Concavity in a coupling for the spin-1 XXZ model on a graph of seven sites and twelve bonds

The bonds ⟨ij⟩ are 1–2, 1–3, 1–4, 2–5, 2–6, 3–4, 3–6, 3–7, 4–5, 4–7, 5–7, 6–7. H = Σ J [Δ SᵢᶻSⱼᶻ − SᵢˣSⱼˣ − SᵢʸSⱼʸ], in the sector whose total Sᶻ is N below its maximum. Bound the lowest eigenvalue E(Δ) over the whole range given, and at its midpoint the ground-state mean O of dH/dΔ, which is Σ J SᵢᶻSⱼᶻ.
  (a) N = 2; J = 2; 0 ≤ Δ ≤ 2
  (b) N = 2; J = 2; 1 ≤ Δ ≤ 3
  (c) N = 2; J = 2; −3/2 ≤ Δ ≤ 5/2

Bounds are rounded outwards (lower ones down, upper ones up). Percentages come from the rounded numbers as printed.

(a) Label each site by its number m of steps down from Sᶻ = 1, and write each coefficient as ψ times the root of the product of the binomial coefficients C(2, m). No off-diagonal element is positive, so by Perron–Frobenius some ground state is nonnegative and has every symmetry. Up to the site permutations (1 5 6)(3 4 7) and (1 5)(3 7), the amplitudes (with their weights) are ψ₁ on 2000000 (3), ψ₂ on 1100000 (12), ψ₃ on 1010000 (24), ψ₄ on 1000100 (12), ψ₅ on 1000001 (12), ψ₆ on 0200000 (1), ψ₇ on 0110000 (12), ψ₈ on 0020000 (3), ψ₉ on 0011000 (12). The weight w counts the configurations that share an amplitude, times that product. H is symmetric for the squared norm Σ wψ², and ⟨H⟩ = Σ wψ(Hψ)/Σ wψ². On the amplitudes, H acts as
  (Hψ)₁ = 12Δψ₁ − 4ψ₂ − 8ψ₃
  (Hψ)₂ = −ψ₁ + 14Δψ₂ − 4ψ₄ − ψ₆ − 4ψ₇
  (Hψ)₃ = −ψ₁ + (−2 + 12Δ)ψ₃ − 2ψ₄ − 2ψ₅ − 2ψ₇ − ψ₈ − 2ψ₉
  (Hψ)₄ = −4ψ₂ − 4ψ₃ + 12Δψ₄ − 4ψ₅
  (Hψ)₅ = −4ψ₃ − 4ψ₄ + 10Δψ₅ − 2ψ₇ − 4ψ₉
  (Hψ)₆ = −12ψ₂ + 12Δψ₆
  (Hψ)₇ = −4ψ₂ − 4ψ₃ − 2ψ₅ + (−4 + 10Δ)ψ₇
  (Hψ)₈ = −8ψ₃ + 8Δψ₈ − 8ψ₉
  (Hψ)₉ = −4ψ₃ − 4ψ₅ − 2ψ₈ + (−4 + 10Δ)ψ₉

For any positive ψ, the lowest level is a weighted average of the entry-by-entry ratios Hψ/ψ, as the overlap of ψ with that nonnegative ground state shows. So the least ratio is a lower bound (Barta). Barta's bound at the two ends:
  at Δ = 0, ψ = (31, 26, 36, 32, 41, 25, 37, 51, 46) gives Hψ = (−392, −332, −466, −412, −530, −312, −478, −656, −594) and E ≥ −233/18 ≥ −12.95
  at Δ = 2, ψ = (11, 7, 17, 12, 24, 6, 18, 50, 33) gives Hψ = (100, 59, 139, 96, 196, 60, 144, 400, 264) and E ≥ 8
A minimum of linear functions is concave, so in between E lies above the chord through these bounds: E ≥ −12.95 + 10.475Δ.

The trial state (3, 2, 4, 3, 5, 2, 4, 8, 6) gives
  E ≤ [−360 − 792 − 5280 − 1584 − 3600 − 48 − 2400 − 1920 − 5472 + (324 + 672 + 4608 + 1296 + 3000 + 48 + 1920 + 1536 + 4320)Δ]/(27 + 48 + 384 + 108 + 300 + 4 + 192 + 192 + 432) = (−21456 + 17724Δ)/1687,
so −2.475 ≤ E(1) ≤ −2.21. The midpoint's ground state is a trial state at both ends, so E(midpoint ± s) ≤ E(midpoint) ± sO. Thus (8 + 2.21) ≤ O ≤ (−2.21 + 12.95), or 10.210 ≤ O ≤ 10.740. Numerically (uncertified) E(1) ≈ −2.224 and O ≈ 10.484, so the range is 5.1% of |O|.

(b) Now
  (Hψ)₁ = 12Δψ₁ − 4ψ₂ − 8ψ₃
  (Hψ)₂ = −ψ₁ + 14Δψ₂ − 4ψ₄ − ψ₆ − 4ψ₇
  (Hψ)₃ = −ψ₁ + (−2 + 12Δ)ψ₃ − 2ψ₄ − 2ψ₅ − 2ψ₇ − ψ₈ − 2ψ₉
  (Hψ)₄ = −4ψ₂ − 4ψ₃ + 12Δψ₄ − 4ψ₅
  (Hψ)₅ = −4ψ₃ − 4ψ₄ + 10Δψ₅ − 2ψ₇ − 4ψ₉
  (Hψ)₆ = −12ψ₂ + 12Δψ₆
  (Hψ)₇ = −4ψ₂ − 4ψ₃ − 2ψ₅ + (−4 + 10Δ)ψ₇
  (Hψ)₈ = −8ψ₃ + 8Δψ₈ − 8ψ₉
  (Hψ)₉ = −4ψ₃ − 4ψ₅ − 2ψ₈ + (−4 + 10Δ)ψ₉

Barta's bound at the two ends:
  at Δ = 1, ψ = (21, 16, 29, 23, 37, 14, 31, 59, 46) gives Hψ = (−44, −27, −64, −52, −84, −24, −68, −128, −106) and E ≥ −53/23 ≥ −2.31
  at Δ = 3, ψ = (8, 5, 14, 9, 21, 4, 15, 60, 32) gives Hψ = (156, 102, 254, 164, 380, 84, 272, 1072, 572) and E ≥ 268/15 ≥ 17.86
The chord gives E ≥ −12.395 + 10.085Δ.

The trial state (2, 1, 3, 2, 4, 1, 3, 9, 6) gives
  E ≤ [−168 − 276 − 3384 − 768 − 2400 − 12 − 1296 − 1944 − 5040 + (144 + 168 + 2592 + 576 + 1920 + 12 + 1080 + 1944 + 4320)Δ]/(12 + 12 + 216 + 48 + 192 + 1 + 108 + 243 + 432) = (−15288 + 12756Δ)/1264,
so 7.775 ≤ E(2) ≤ 8.09. The ends then give (17.86 − 8.09) ≤ O ≤ (8.09 + 2.31), or 9.770 ≤ O ≤ 10.400. Numerically E(2) ≈ 8.074 and O ≈ 10.110, so the range is 6.2% of |O|.

(c) Now
  (Hψ)₁ = 12Δψ₁ − 4ψ₂ − 8ψ₃
  (Hψ)₂ = −ψ₁ + 14Δψ₂ − 4ψ₄ − ψ₆ − 4ψ₇
  (Hψ)₃ = −ψ₁ + (−2 + 12Δ)ψ₃ − 2ψ₄ − 2ψ₅ − 2ψ₇ − ψ₈ − 2ψ₉
  (Hψ)₄ = −4ψ₂ − 4ψ₃ + 12Δψ₄ − 4ψ₅
  (Hψ)₅ = −4ψ₃ − 4ψ₄ + 10Δψ₅ − 2ψ₇ − 4ψ₉
  (Hψ)₆ = −12ψ₂ + 12Δψ₆
  (Hψ)₇ = −4ψ₂ − 4ψ₃ − 2ψ₅ + (−4 + 10Δ)ψ₇
  (Hψ)₈ = −8ψ₃ + 8Δψ₈ − 8ψ₉
  (Hψ)₉ = −4ψ₃ − 4ψ₅ − 2ψ₈ + (−4 + 10Δ)ψ₉

Barta's bound at the two ends:
  at Δ = −3/2, ψ = (35, 39, 32, 35, 30, 40, 32, 27, 28) gives Hψ = (−1042, −1162, −952, −1034, −894, −1188, −952, −804, −834) and E ≥ −149/5 = −29.8
  at Δ = 5/2, ψ = (8, 5, 13, 9, 19, 4, 14, 47, 28) gives Hψ = (116, 71, 169, 122, 247, 60, 184, 612, 366) and E ≥ 13
The chord gives E ≥ −13.75 + 10.7Δ.

The trial state (4, 3, 5, 4, 6, 3, 5, 8, 7) gives
  E ≤ [−624 − 1548 − 7920 − 2688 − 5328 − 108 − 3840 − 2304 − 7392 + (576 + 1512 + 7200 + 2304 + 4320 + 108 + 3000 + 1536 + 5880)Δ]/(48 + 108 + 600 + 192 + 432 + 9 + 300 + 192 + 588) = (−31752 + 26436Δ)/2469,
so −8.400 ≤ E(1/2) ≤ −7.5. The ends then give (13 + 7.5)/2 ≤ O ≤ (−7.5 + 29.8)/2, or 10.250 ≤ O ≤ 11.150. Numerically E(1/2) ≈ −7.513 and O ≈ 10.674, so the range is 8.4% of |O|.